Finite-size gap criteria for a 4-state chain with a matrix-product ground state

On an infinite chain with the states |0⟩, |1⟩, |2⟩, |3⟩, Ω has amplitudes ⋯A(s₁)A(s₂)⋯, where
A(0) = [[0,1], [−1,0]]
A(1) = [[0,0], [1,0]]
A(2) = [[1,0], [0,0]]
A(3) = [[0,1], [0,−1]]
In H = Σhᵢ, each h projects 2 adjacent sites on the kernel of their density matrix in Ω. Bound the bulk gap Δ.

All bounds are rounded outwards (lower ones down, upper ones up). The percentage width comes from the printed bounds, as does the percentage after “at least”, which is rounded down.

The entries of A(s₁)A(s₂) give the 2-site states that occur in Ω:
(1,1): −|00⟩ + |01⟩ + |22⟩ − |30⟩ + |31⟩
(1,2): −|03⟩ + |20⟩ + |23⟩ − |33⟩
(2,1): −|02⟩ + |12⟩ + |30⟩ − |31⟩
(2,2): −|00⟩ − |03⟩ + |10⟩ + |13⟩ + |33⟩
They span 4 of 16 dimensions. Products of length 1 span all 2×2 matrices and 2 sites have exactly 4 zero-energy states. So on any longer stretch those differ only by their end indices, and Ω is the infinite chain's only one. The range of h is the orthogonal complement, spanned by these orthogonal vectors (squared norms in brackets):
φ₁ = |11⟩ (1)
φ₂ = |21⟩ (1)
φ₃ = |32⟩ (1)
φ₄ = |01⟩ − |22⟩ (2); φ₅ = |02⟩ + |12⟩ (2); φ₆ = |10⟩ − |13⟩ (2); φ₇ = |20⟩ − |23⟩ (2); φ₈ = |30⟩ + |31⟩ (2); φ₉ = |03⟩ + |10⟩ + |13⟩ − |33⟩ (4); φ₁₀ = |03⟩ + |20⟩ + |23⟩ + |33⟩ (4); φ₁₁ = |01⟩ + |02⟩ − |12⟩ + |22⟩ + |30⟩ − |31⟩ (6); φ₁₂ = 12|00⟩ + 4|01⟩ − 2|02⟩ − 3|03⟩ + 3|10⟩ + 2|12⟩ + 3|13⟩ + 4|22⟩ − 2|30⟩ + 2|31⟩ + 3|33⟩ (228)

H² is H plus anticommutators, and only those of overlapping terms can be negative. Projectors obey {h₁,h₂} ≥ −c(h₁ + h₂), where c² is the largest eigenvalue x < 1 of h₁h₂. Its distinct blocks with such an x above 0:
On the 61 states connected to |000⟩ h₁ and h₂ have ranks 45 and 45; x = 0.422
So c ≤ 0.65: H² ≥ (1 − 2c)H has coefficient −0.3 and fails.

Finite-size criteria. Let εₘ be the least nonzero level of m consecutive terms. Here ε₄ ≥ 0.2467, so for weights wⱼ the translates of (Σwⱼhⱼ)² sum to at least ε₄(Σwⱼ)²H/4, by Cauchy–Schwarz. That sum counts the products of terms n apart with weight qₙ = Σwⱼwⱼ₊ₙ. Compared with q₁H², it lacks only products of commuting terms, which are ≥ 0, and h² = h bounds its excess.
Knabe's flat weights: w = (1, 1, 1, 1), q = (4, 3, 2, 1), so 3H² + H ≥ (4²/4)·0.2467H, which is empty unless ε₄ > 1/4.
Gosset and Mozgunov's j(m + 1 − j): w = (2, 3, 3, 2), q = (26, 21, 12, 4), so 21H² + 5H ≥ (10²/4)·0.2467H, and Δ ≥ 0.0555.

The transfer map E(X) = ΣA(s)XA(s)ᵀ is [[1,0,0,2], [0,0,−1,−1], [0,−1,0,−1], [2,0,0,1]] on X₁₁,X₁₂,X₂₁,X₂₂. From (x + 1)²(x − 1)(x − 3) = 0 its top eigenvalue is λ = 3, with left eigenvector L = diag(1, 1) and right R = [[4,−1], [−1,4]]. The next in modulus is 1, so the correlation length is 0.910.

Upper bound. Superpose, with phases zˣ = e^(ikx), the states in which site x has B in place of A, where B(0) = 2e₂₁ − 2e₂₂, B(1) = −2e₂₁ + e₂₂, B(2) = e₁₂ − e₂₁, B(3) = e₂₂ in matrix units eᵢⱼ. A term of H feels only the copies with B under it, and each φ contributes:
φ | N = ⟨φ|BA + zAB⟩ | tr(N†LNR)/‖φ‖²
φ₁ | e₂₁ | 4
φ₂ | e₁₁ | 4
φ₃ | −ze₁₁ + ze₂₁ | 8
φ₄ | −2ze₁₁ − e₂₁ | 10
φ₅ | −ze₁₁ | 2
φ₆ | −e₂₁ + e₂₂ | 5
φ₇ | −e₁₁ + e₁₂ | 5
φ₈ | −ze₁₂ + ze₂₂ | 4
φ₉ | −e₂₁ + ze₂₂ | 2 + (1/2) cos k
φ₁₀ | −e₁₁ + (−1+2z)e₁₂ + (1−z)e₂₂ | 15/2 − 5 cos k
φ₁₁ | ze₁₁ − ze₁₂ + (−1−4z)e₂₁ + ze₂₂ | 15 + (17/3) cos k
φ₁₂ | 10ze₁₁ − 10ze₁₂ + (5+8z)e₂₁ + (−6−5z)e₂₂ | 145/19 + (353/114) cos k
The sum 2817/38 + (81/19) cos k, over λ²tr(LR) = 72, is the energy per site: 295/304 at k = π. Less their component −1 along Ω, copies 0,1,2,3 sites apart overlap by 13/6, −5/8, 43/72, −133/648, and the Fourier sum of all overlaps is the squared norm per site, 43/8. So Δ ≤ 0.181. The single mode Σₓe^(ikx)(Oₓ − ⟨O⟩)Ω with O = |3⟩⟨3| and k = π gives 239/304. Optimizing B on 1, 2, 3, 4 sites (12, 48, 192, 768 parameters, 5 s) gives Δ ≤ 0.177, 0.1707, 0.1705, 0.1705 at k = π.

The lower bounds from each length follow, except Knabe's, which is never positive. A semidefinite program also finds a γ for which H² − γH splits into positive m-term pieces and positive distant products, so Δ ≥ γ.
m | largest matrix | εₘ ≥ | Gosset–Mozgunov | unknowns in the program | γ | seconds
2 | 61 | 0.3507 | none | 48 | 0.0748 | 0.09
3 | 253 | 0.2913 | none | 1656 | 0.1619 | 5
4 | 1021 | 0.2467 | 0.0555 | – | not run | 1

So 0.1619 ≤ Δ ≤ 0.1705, a width of 5.0% of the upper bound. The level ε₄ exceeds Δ by at least 44%.

Multiplying A(2) by t and rebuilding h gives these brackets, from γ on 3 terms and B on 3 sites:
t | correlation length | Δ
1/3 | 1.80 | 0.0377 to 0.0397
1/2 | 1.58 | 0.0603 to 0.0627
1 | 0.910 | 0.161 to 0.171
2 | 0.621 | 0.418 to 0.421
3 | 0.445 | 0.481 to 0.482